Local energies of the spin-1 XXZ bond-alternating chain

Each cell n ∈ ℤ has spins aₙ and bₙ of length 1 (ħ = 1), and

H = Σₙ [aˣₙbˣₙ + aʸₙbʸₙ + 0.25 aᶻₙbᶻₙ + 1.5 (bˣₙaˣₙ₊₁ + bʸₙaʸₙ₊₁) + 0.375 bᶻₙaᶻₙ₊₁].

Bound the ground-state energy per cell, e, by Barta's inequality with Jastrow functions.

Bounds are rounded outwards (lower ones down, upper ones and ⟨H⟩ up), but a fraction's decimal after ≈ is rounded to the nearest. Gaps come from the printed bounds.

Turning every aₙ by π about z leaves no positive off-diagonal element. The ground state is then nonnegative, so for any ψ > 0, e is an average of the local energy Hψ/ψ per cell over configurations, and at least its minimum. For spins of length s and z component m, put ψ = φ Π √binomial(2s, s + m). A step from m to m ± 1 then contributes s ∓ m in place of a square root. A pattern lists the sites in the order a₁, b₁, a₂, … and repeats. In patterns, +, 0 and − are m = 1, 0 and −1.

For φ = 1 the local energy is 0.625 on ++, −2.5 on +0, −5.625 on +−, −0.9375 on +++0, −4.0625 on +0+− and −3.4375 on +00−, and a search of all patterns finds nothing lower than −5.625.

For φ = Πₙ u^((aᶻₙ)² + (bᶻₙ)²), lowering aᶻₙ and raising bᶻₙ multiplies φ by u^(−2aᶻₙ + 2bᶻₙ + 2); lowering bᶻₙ and raising aᶻₙ₊₁, by u^(−2bᶻₙ + 2aᶻₙ₊₁ + 2) (with the values before the move).

pattern | local energy | at u = 5/4
++ | 0.625 | 0.6250
+0 | −2.5 | −2.5000
+− | −0.625 − 5u⁻² | −3.8250
00 | −2.5u² | −3.90625
+00− | −1.1875 − 1.5u⁻² − 0.75u² | −3.3194

Each piece of the local energy depends on at most two consecutive spins, so a configuration is a path through overlapping words, and the lowest is a cycle. The table shows a few, including the lowest from a search of them all, the pattern 00, so e ≥ −3.90625.

For φ = Πₙ u^(aᶻₙbᶻₙ) v^(bᶻₙaᶻₙ₊₁), lowering aᶻₙ and raising bᶻₙ multiplies φ by u^(aᶻₙ − bᶻₙ − 1) v^(−bᶻₙ₋₁ + aᶻₙ₊₁); lowering bᶻₙ and raising aᶻₙ₊₁, by u^(−aᶻₙ + bᶻₙ₊₁) v^(bᶻₙ − aᶻₙ₊₁ − 1).

pattern | local energy | at u = 6/7, v = 11/15
++ | 0.625 | 0.6250
+0 | −v − 1.5u | −2.0190
+− | −0.625 − 2uv² − 3u²v | −3.1632
00 | −u⁻¹ − 1.5v⁻¹ | −3.2121
++−− | −0.125 − 3u⁻²v | −3.1194
+−0+−0 | −1.875 − v − (2/3)u | −3.1798

With words of four spins, the search finds no cycle below the pattern 00, so e ≥ −106/33 ≈ −3.2121.

A matrix-product state of bond dimension 32 gives e ≤ −2.937. Each row below optimizes one factor for every product of z components of its type and of even degree. Distances count places in the order above. The factors printed above were simplified, so a row of the same type can do better. A gap is the distance to −2.937 as a fraction of |e| ≈ 2.937.

products | factors | e ≥ | gap | some lowest patterns | ⟨H⟩ in ψ | time
one site | 2 | −3.862 | 31% | +−, 00, −+ | −2.385 | 0.01 s
pairs, distance ≤ 1 | 4 | −3.189 | 8.6% | +−, 00, −+ | −2.762 | 0.01 s
pairs, distance ≤ 2 | 6 | −3.171 | 8.0% | +−, 00, −+ | −2.778 | 0.01 s
pairs, distance ≤ 3 | 8 | −3.089 | 5.2% | +−, 00, −+ | −2.868 | 0.09 s
degree ≤ 4, distance ≤ 1 | 6 | −3.185 | 8.4% | +−, 00, −+ | −2.656 | 0.02 s
degree ≤ 4, distance ≤ 2 | 16 | −3.100 | 5.5% | +−, 00, −+ | −2.743 | 0.06 s

So local energies and that state give −3.089 ≤ e ≤ −2.937. The lower bound comes from the optimized factors of the row “pairs, distance ≤ 3”, by a separate certificate that is not printed. For comparison, locally translation-invariant density matrices on six spins give e ≥ −3.006 (0.8 s), a gap of 0.069, which is 2.2 times narrower than the 0.152 of local energies. Altogether, with those density matrices, −3.006 ≤ e ≤ −2.937.